Bottom of the lowest band, from local energies, in a hexagonal lattice with space group P3̄1c

A particle in the infinite continuum has H = −∇² + V, where

V = C₁ + 0.3 C₂
C₁ = [sin x − sin y − sin(x − y)] sin z
C₂ = cos(2x − y + 2z) + cos(x − 2y − 2z) + cos(x + y − 2z)

The coordinates are the phases bᵢ·r of the cell's reciprocal basis, so ∇² = ∂x² + ∂x∂y + ∂y² + 0.5∂z², with energies in units of ħ²b₁²/2m. Reciprocal vectors G = (h, j, l) have integer entries, and |G|² = h² + hj + j² + 0.5l². Bound the least energy E₀, which is measured from V's mean.

Bounds are rounded outwards (lower ones down, upper ones up). Percentages come from the printed numbers.

Term by term V ≥ −(1×3 + 0.3×3) = −3.9, and subdividing the cell proves V ≥ v = −3.5. To improve on E₀ ≥ −3.5, write H = (∇ + ∇S)†·(∇ + ∇S) + ε, with S real and periodic. Here ε = V + ∇²S − |∇S|² is the local energy of exp(−S). The first term is nonnegative and annihilates exp(−S), so min ε ≤ E₀ ≤ max ε (Barta).

Build S from C₁ and C₂. Each symmetrized wave C below has −∇²C = tC, so its coefficient in ∇Cᵢ·∇Cⱼ is that in CᵢCⱼ times (tᵢ + tⱼ − t)/2.

wave | t | size at most
C₁ | 1.5 | 3
C₂ | 5 | 3
C₃ = cos x + cos y + cos(x − y) | 1 | 3
C₄ = cos 2z | 2 | 1
C₅ = cos(2x − y) + cos(x − 2y) + cos(x + y) | 3 | 3
C₆ = [cos x + cos y + cos(x − y)] cos 2z | 3 | 3
C₇ = cos 2x + cos 2y + cos(2x − 2y) | 4 | 3
C₈ = [sin 2x − sin 2y − sin(2x − 2y)] sin z | 4.5 | 3
C₉ = cos(2x − y − 2z) + cos(x − 2y + 2z) + cos(x + y + 2z) | 5 | 3
C₁₀ = [sin x − sin y − sin(x − y)] sin 3z | 5.5 | 3
C₁₁ = [cos 2x + cos 2y + cos(2x − 2y)] cos 2z | 6 | 3
C₁₂ = cos(3x − 2y + z) − cos(3x − y + z) − cos(2x − 3y − z) + cos(2x + y − z) + cos(x − 3y − z) − cos(x + 2y − z) | 7.5 | 6
C₁₃ = [sin 2x − sin 2y − sin(2x − 2y)] sin 3z | 8.5 | 3
C₁₄ = cos 3x + cos 3y + cos(3x − 3y) | 9 | 3
C₁₅ = cos(2x − y − 4z) + cos(x − 2y + 4z) + cos(x + y + 4z) | 11 | 3
C₁₆ = cos(3x − 2y + 3z) − cos(3x − y + 3z) − cos(2x − 3y − 3z) + cos(2x + y − 3z) + cos(x − 3y − 3z) − cos(x + 2y − 3z) | 11.5 | 6
C₁₇ = cos(4x − 2y + 4z) + cos(2x − 4y − 4z) + cos(2x + 2y − 4z) | 20 | 3

C₁² = 3/4 − (1/2) C₃ − (3/4) C₄ + (1/2) C₅ + (1/2) C₆ − (1/4) C₇ − (1/4) C₂ − (1/4) C₉ + (1/4) C₁₁, so |∇C₁|² = 9/8 − (1/2) C₃ − (3/8) C₄ + (1/8) C₇ + (1/4) C₂ + (1/4) C₉ − (3/8) C₁₁
C₁C₂ = −(1/2) C₁ + (1/2) C₈ + (1/2) C₁₀ − (1/4) C₁₂ − (1/2) C₁₃ + (1/4) C₁₆, so ∇C₁·∇C₂ = −(5/4) C₁ + (1/2) C₈ + (1/4) C₁₀ + (1/8) C₁₂ + (1/2) C₁₃ − (5/8) C₁₆
C₂² = 3/2 + C₁₄ + C₁₅ + (1/2) C₁₇, so |∇C₂|² = 15/2 + (1/2) C₁₄ − (1/2) C₁₅ − (5/2) C₁₇

For S = s₁C₁ + s₂C₂, ε has mean −1.125 s₁² − 7.5 s₂², and its terms include C₁ times 1 − 1.5 s₁ + 2.5 s₁s₂ and C₂ times 0.3 − 5 s₂ − 0.25 s₁².

The coefficients 2/3 and 0.06 would make ∇²S cancel V. Tuned for a term-by-term estimate, S = 0.34 C₁ + 0.054 C₂ gives
ε = −0.15192 + 0.5359 C₁ + 0.0011 C₂ + 0.0578 C₃ + 0.04335 C₄ − 0.01445 C₇ − 0.01836 C₈ − 0.0289 C₉ − 0.00918 C₁₀ + 0.04335 C₁₁ − 0.00459 C₁₂ − 0.01836 C₁₃ − 0.001458 C₁₄ + 0.001458 C₁₅ + 0.02295 C₁₆ + 0.00729 C₁₇.
The waves add up to at most 2.4215 in size, so E₀ ≥ −2.574.

Tuned for the true minimum, S = 0.58 C₁ + 0.005 C₂ gives
ε = −0.3786375 + 0.13725 C₁ + 0.1909 C₂ + 0.1682 C₃ + 0.12615 C₄ − 0.04205 C₇ − 0.0029 C₈ − 0.0841 C₉ − 0.00145 C₁₀ + 0.12615 C₁₁ − 0.000725 C₁₂ − 0.0029 C₁₃ − 0.0000125 C₁₄ + 0.0000125 C₁₅ + 0.003625 C₁₆ + 0.0000625 C₁₇.
At (0, π, π/2), ε ≈ −1.071, and subdivision proves −1.182 ≤ ε ≤ 0.83 everywhere.

Since min ε is concave in S, it can be maximized numerically, and then proved by subdivision. The listed waves join S in order of their terms' sizes in the last ε above. The shortfall is measured from the upper end of −0.7199 ≤ E₀ ≤ −0.7198, which Ritz's method and a Schur complement give in 485 fully symmetric functions (the ground state is positive, so it has that symmetry).

waves in S | rounded coefficients of C₁, C₂ | E₀ ≥ | relative shortfall | time
C₁ and C₂ | 0.58, 0.005 | −1.176 | 63% | 0.1 s
+ C₃, C₁₁ | 0.61, 0.035 | −0.958 | 33% | 0.9 s
+ C₄, C₇, C₉ | 0.64, 0.023 | −0.843 | 17% | 2.4 s
+ C₈, C₁₀, C₁₂, C₁₃, C₁₆ | 0.64, 0.031 | −0.797 | 11% | 0.8 s
+ C₅, C₆, C₁₄, C₁₅, C₁₇ | 0.65, 0.030 | −0.779 | 8.2% | 0.9 s
+ 17 more from the previous row's ε | 0.70, 0.030 | −0.738 | 2.5% | 1.7 s

Second-order perturbation theory gives −1²×(3/4)/1.5 − 0.3²×(3/2)/5 ≈ −0.5270, which is provably too high, by about 27% of |E₀|.

Scale V by λ, and compare the first row's bound and relative shortfall with those of the Schur complement on the 10 functions of least t, which lowers λV among the rest to a floor proved afresh for each λ. Barta's bounds use the unrounded coefficients.

λ | E₀ at most | floor of λV | rounded coefficients in S | Barta | Schur
0.25 | −0.0349602 | −0.875 | 0.17, 0.011 | −0.0985 (182%) | −0.0349686 (0.024%)
1 | −0.7198 | −3.5 | 0.58, 0.005 | −1.176 (63%) | −0.749 (4.1%)
4 | −7.57 | −14 | 0.99, 0.14 | −8.43 (11%) | −10.76 (42%)
16 | −42.4 | −56 | 2.1, 0.30 | −43.5 (2.6%) | −59.1 (39%)

Barta's bound is the higher only at λ = 4 and 16.